Spin conditions in density-matrix bounds: NaS at 3.6 Å, (7e, 8o)

The bond is stretched from 2.48 to 3.6 Å. H is the Coulomb Hamiltonian of 7 electrons in the 8 natural orbitals of a ²B₁ CASSCF/cc-pVDZ solution, with 10 inner orbitals (6 a₁, 2 b₁, 2 b₂) kept full. This finite model is defined by its integrals in double precision, and its lower bounds say nothing about the continuum.

Orbitals (C2v labels; main atomic weights; outer means beyond the valence shells):
1 (a₁): σ on S; S 3s 82%, S 3p 13%
2 (b₂): S 3pπ
3 (a₁): σ on S; S 3p 75%, S 3s 17%
4 (b₁): S 3pπ
5 (a₁): outer σ
6 (b₂): outer S dπ
7 (a₁): outer S dδ
8 (b₁): outer S dπ

The determinant Φ with occupations |22210000⟩ and unpaired spins up lies at −559.3538 hartree. E is H's lowest doublet eigenvalue, in millihartree (mEh) from there, and −E will be called the correlation energy. How much does each way of imposing the spin tighten the lower bound, and can the bounds order the doublet and the quartet of this H?

Energy bounds are rounded outwards (lower ones down, upper ones up). The gaps and percentages that follow come from the printed numbers.

⟨H⟩ is linear in the one- and two-electron density matrices (the moments), so its minimum under conditions that every state obeys is a lower bound, here certified in interval arithmetic. The minimizing moments are called the optimum. With annihilators a, occupations n = a†a and their total N, ⟨B†B⟩ ≥ 0 for any linear combination B of monomials aa (D), a†a† (Q) or a†a (G). For aaa (T1) or a†aa (T2), the three-electron terms cancel in ⟨B†B + BB†⟩ ≥ 0. T2′ is ⟨B†B + CC†⟩ ≥ 0, where C is of type a†aa and B adds single annihilators to it.

Full CI (588 ²B₁ functions) gives a state Ψ with the leading weights |22210000⟩ 0.966, |22012000⟩ 0.0051, |21111100⟩ 0.0043, |12210010⟩ 0.0032, |21110110⟩ 0.0023, |12120001⟩ 0.0022 and occupations 1.989, 1.983, 1.969, 0.999, 0.021, 0.015, 0.013, 0.012. Another doublet lies only about 8.5 mEh higher, so an optimum may resemble a mixture of states more than Ψ. Ψ proves E ≤ −58.903 and is numerically exact, so a lower bound's gap to that is its own slack. The lowest quartet (⁴B₁, led by |22111000⟩ 0.866, |12211000⟩ 0.093) is at most 399.291 and the lowest sextet (⁶B₁, led by |21111100⟩ 0.908, |11211100⟩ 0.062) is at most 1034.9.

With only ⟨X(N − 7)⟩ = 0, for X = 1 or a†a, every spin is admitted. ⟨X(S_z − 1/2)⟩ = 0 admits every S ≥ 1/2. ⟨S²⟩ = 3/4 can also be put on spin-averaged moments. One can also fix ⟨S²⟩ together with any S_z of the doublet. In the top component, S_z = 1/2, which is Ψ's and has 4 ↑ and 3 ↓ electrons, ⟨S₋S₊⟩ = 3/4 − 1/2×3/2 = 0, so ⟨XS₊⟩ = 0 as well.

Lower bounds on E, with gaps over the correlation energy (– was not run):
imposed | moments | DQG | DQG+T1 | DQG+T1+T2′ | seconds | ⟨S²⟩ at DQG
no spin | 352 | −91.4 (55%) | −77.61 (32%) | −59.855 (1.6%) | 0.1/0.3/2.0 | 0.71
S², averaged | 352 | −91.0 (54%) | −75.30 (28%) | −59.672 (1.3%) | 0.1/0.3/2.0 | 0.75
S_z = 1/2 alone | 876 | −79.3 (35%) | −68.20 (16%) | – | 0.7/1.2 | 0.76
S², S_z = 1/2, S₊ | 876 | −78.70 (34%) | −67.75 (15%) | −59.158 (0.43%) | 0.6/1.2/10 | 0.75

The top component closes 38% of the averaged DQG gap.

With S_z = 1/2 alone, the DQG optimum breaks ⟨XS₊⟩ = 0 for X = a†₄↓a₄↑.
term of XS₊ | Ψ | that optimum
a†₁↑a†₄↓a₄↑a₁↓ | −0.002 | −0.002
a†₂↑a†₄↓a₄↑a₂↓ | 0.000 | 0.003
a†₃↑a†₄↓a₄↑a₃↓ | 0.000 | 0.002
n₄↓ − n₄↑n₄↓ | 0.004 | 0.009
a†₄↓a†₅↑a₅↓a₄↑ | −0.001 | −0.001
a†₄↓a†₆↑a₆↓a₄↑ | 0.000 | −0.001
a†₄↓a†₇↑a₇↓a₄↑ | −0.001 | −0.002
a†₄↓a†₈↑a₈↓a₄↑ | 0.000 | −0.001
sum | 0.000 | 0.007

Even in the top component, the DQG optimum violates T1, for example on orbitals 2, 4 [S 3pπ] and 7 [outer S dδ]. For B = a₇↑a₄↑a₂↑ (braces are anticommutators), {B†, B} = n₂↑n₄↑n₇↑ + (1−n₂↑)(1−n₄↑)(1−n₇↑) = 1 − n₂↑ − n₄↑ − n₇↑ + n₂↑n₄↑ + n₂↑n₇↑ + n₄↑n₇↑ has the mean 0.002 in Ψ, but −0.003 in that optimum. Alone, this inequality gives E ≥ −78.51, closing 1.0% of the gap.

There too, the DQG optimum violates T2, for example on orbitals 1, 3 [σ on S] and 7 [outer S dδ]. Take B₁ = a†₃↑a₇↑a₃↓ and B₂ = a†₃↑a₇↑a₁↓.
rounded mean of | Ψ | DQG
{B₁†, B₁} = (1−n₃↑)n₃↓n₇↑ + n₃↑(1−n₃↓)(1−n₇↑) = n₃↑ − n₃↑n₃↓ − n₃↑n₇↑ + n₃↓n₇↑ | 0.0053 | 0.0158
{B₂†, B₂} = n₁↓(1−n₃↑)n₇↑ + (1−n₁↓)n₃↑(1−n₇↑) | 0.0048 | 0.0008
{B₁†, B₂} = [(1−n₃↑)n₇↑ − n₃↑(1−n₇↑)]a†₃↓a₁↓ = −(n₃↑ − n₇↑)a†₃↓a₁↓ | −0.0005 | −0.0091
In the last column the cross term's size exceeds the Cauchy–Schwarz limit √(0.0158×0.0008) = 0.0036. For B = B₁ + 2B₂, ⟨B†B + BB†⟩ = 0.0158 + 4×0.0008 − 4×0.0091 = −0.0174, against 0.0225 in Ψ. Alone, this 2×2 block gives E ≥ −78.39, closing 1.6% of the gap.

With averaged moments, the DQG optimum violates T1, for example on orbitals 1 [σ on S], 4 [S 3pπ] and 7 [outer S dδ]. For B = a₇↑a₄↑a₁↑, {B†, B} = n₁↑n₄↑n₇↑ + (1−n₁↑)(1−n₄↑)(1−n₇↑) = 1 − n₁↑ − n₄↑ − n₇↑ + n₁↑n₄↑ + n₁↑n₇↑ + n₄↑n₇↑ has the mean 0.003 in the averaged Ψ, but −0.003 in that optimum.

The quartet is bounded with averaged moments and ⟨S²⟩ = 15/4. With the top component's bounds and the two trial energies, that encloses its height above the doublet.
conditions | quartet ≥ | at least | at most
DQG | 260.6 | 260.6 − (−58.903) = 319.503 | 399.291 − (−78.70) = 477.991
DQG+T1 | 310.0 | 310.0 − (−58.903) = 368.903 | 399.291 − (−67.75) = 467.041
DQG+T1+T2′ | 317.3 | 317.3 − (−58.903) = 376.203 | 399.291 − (−59.158) = 458.449
DQG proves that the doublet is the lower of the two in these orbitals, and the last rung pins the splitting to a width of 82.246, or 18% of the trial energies' difference.